The order of the low levels of LiH₂³⁺ (isosceles triangle with apex angle 45°, R = 1.25 bohr)

Two electrons move in the continuum around fixed nuclei: Li and H(2) are each a distance R from H(1), at an angle of 45°, where R = 1.25. In atomic units Ĥ = h₁ + h₂ + 1/r₁₂, with h = −∇²/2 − 3/r_Li − 1/r_H(1) − 1/r_H(2). Energies omit the nuclear repulsion, 3/0.9567 + 1/1.25 + 3/1.25 ≈ 6.336. The point group is Cs, with Li at (0.37, 0, 0), H(1) at (−0.73, −0.60, 0) and H(2) at (−0.38, 0.60, 0). Levels are numbered 1¹A′, 2¹A′, … in each sector. How much of their order can be proved?

Bounds are rounded outwards (lower ones down, upper ones up). Gaps come from the printed numbers.

The states of h below −0.98 are counted by the eigenvalues above 1 of its Birman–Schwinger kernel. Expanding that in 1518 Sturmians, with a bound on the rest, shows that eigenvalue number 15 is at most 0.924, so there are only 14: 10×a′ + 4×a″. Gaussian orbitals |i⟩ approximate those, and 11×a′ + 4×a″ more allow for correlation. Bounds on their residuals prove h ≥ Σ eᵢ|i⟩⟨i| − 0.98(1 − P), where P projects on all 29. These are the main ones used below, with their radius about the centre of charge, their mean inverse distance from each kind of centre (which shows where they sit) and their e:

orbital | √⟨r²⟩ | ⟨1/r_Li⟩ | ⟨1/r_H(1)⟩ | ⟨1/r_H(2)⟩ | e
1a′ | 0.648 | 2.96 | 0.84 | 1.12 | −6.390
2a′ | 1.16 | 1.12 | 1.21 | 1.23 | −3.207
3a′ | 1.29 | 0.94 | 0.97 | 1.08 | −2.772
1a″ | 1.41 | 0.92 | 0.69 | 0.78 | −2.450
4a′ | 1.9 | 0.88 | 0.51 | 0.59 | −2.129

Without repulsion a configuration has its bare energy, the sum of its e. A state with an electron outside P is only known to lie above −6.390 − 0.98 = −7.370, a ceiling on every bound from these orbitals. Bazley's projection restores part of the repulsion: by Cauchy–Schwarz, 1/r₁₂ is at least the operator that is (Q r₁₂ Q)⁻¹ on a set Q of configurations and 0 elsewhere, so that replacement lowers every level. Here Q holds all 841 products, and the true Ĥ in the same space gives upper bounds (9.0 s). Each gap is relative to the level's distance below the one-electron ion at −6.389.

level | leading configuration (uncertified) | its bare energy | lower | upper | gap
1¹A′ | (1a′)² 97% | −6.390 − 6.390 = −12.780 | −11.166 | −11.062 | 2.2%
1³A′ | 1a′ 2a′ 98% | −6.390 − 3.207 = −9.597 | −8.807 | −8.795 | 0.50%
2¹A′ | 1a′ 2a′ 91% | −6.390 − 3.207 = −9.597 | −8.614 | −8.561 | 2.4%
2³A′ | 1a′ 3a′ 97% | −6.390 − 2.772 = −9.162 | −8.382 | −8.372 | 0.50%
3¹A′ | 1a′ 3a′ 93% | −6.390 − 2.772 = −9.162 | −8.276 | −8.246 | 1.6%
1³A″ | 1a′ 1a″ 96% | −6.390 − 2.450 = −8.840 | −8.089 | −8.078 | 0.65%
1¹A″ | 1a′ 1a″ 92% | −6.390 − 2.450 = −8.840 | −8.006 | −7.981 | 1.6%
3³A′ | 1a′ 4a′ 96% | −6.390 − 2.129 = −8.519 | −7.879 | −7.872 | 0.47%
4¹A′ | 1a′ 4a′ 90% | −6.390 − 2.129 = −8.519 | −7.799 | −7.777 | 1.6%

The same calculation puts every other level at −7.396 or above, so exactly 5·1 + 4·3 = 17 states lie lower, counting each level's spin and spatial degeneracy. The proved order is 1¹A′ < 1³A′ < 2¹A′ < 2³A′ < 3¹A′ < 1³A″ < 1¹A″ < 3³A′ < 4¹A′.

Separate Temple–Lehmann bounds with correlated Gaussians, listed only where they beat Bazley's and at least halve the gap, narrow 1¹A′ to [−11.0701053, −11.0700852], 1³A′ to [−8.798435, −8.797614], 2¹A′ to [−8.5746, −8.5694] and 3¹A′ to [−8.2592, −8.2512].

Where one configuration makes up at least half of both a triplet and a singlet of the same symmetry, the best of these enclosures test Hund's rule. The means are those of the pure configuration in each spin:

configuration | levels | ⟨r₁₂⟩ | ⟨1/r₁₂⟩ | singlet − triplet | lower level
1a′ 2a′ | 1³A′, 2¹A′ | 1.40, 1.24 | 0.832, 1.12 | [0.223014, 0.229035] | triplet
1a′ 3a′ | 2³A′, 3¹A′ | 1.42, 1.29 | 0.824, 1.00 | [0.1128, 0.1308] | triplet
1a′ 1a″ | 1³A″, 1¹A″ | 1.47, 1.35 | 0.808, 0.968 | [0.072, 0.108] | triplet
1a′ 4a′ | 3³A′, 4¹A′ | 1.73, 1.68 | 0.686, 0.837 | [0.073, 0.102] | triplet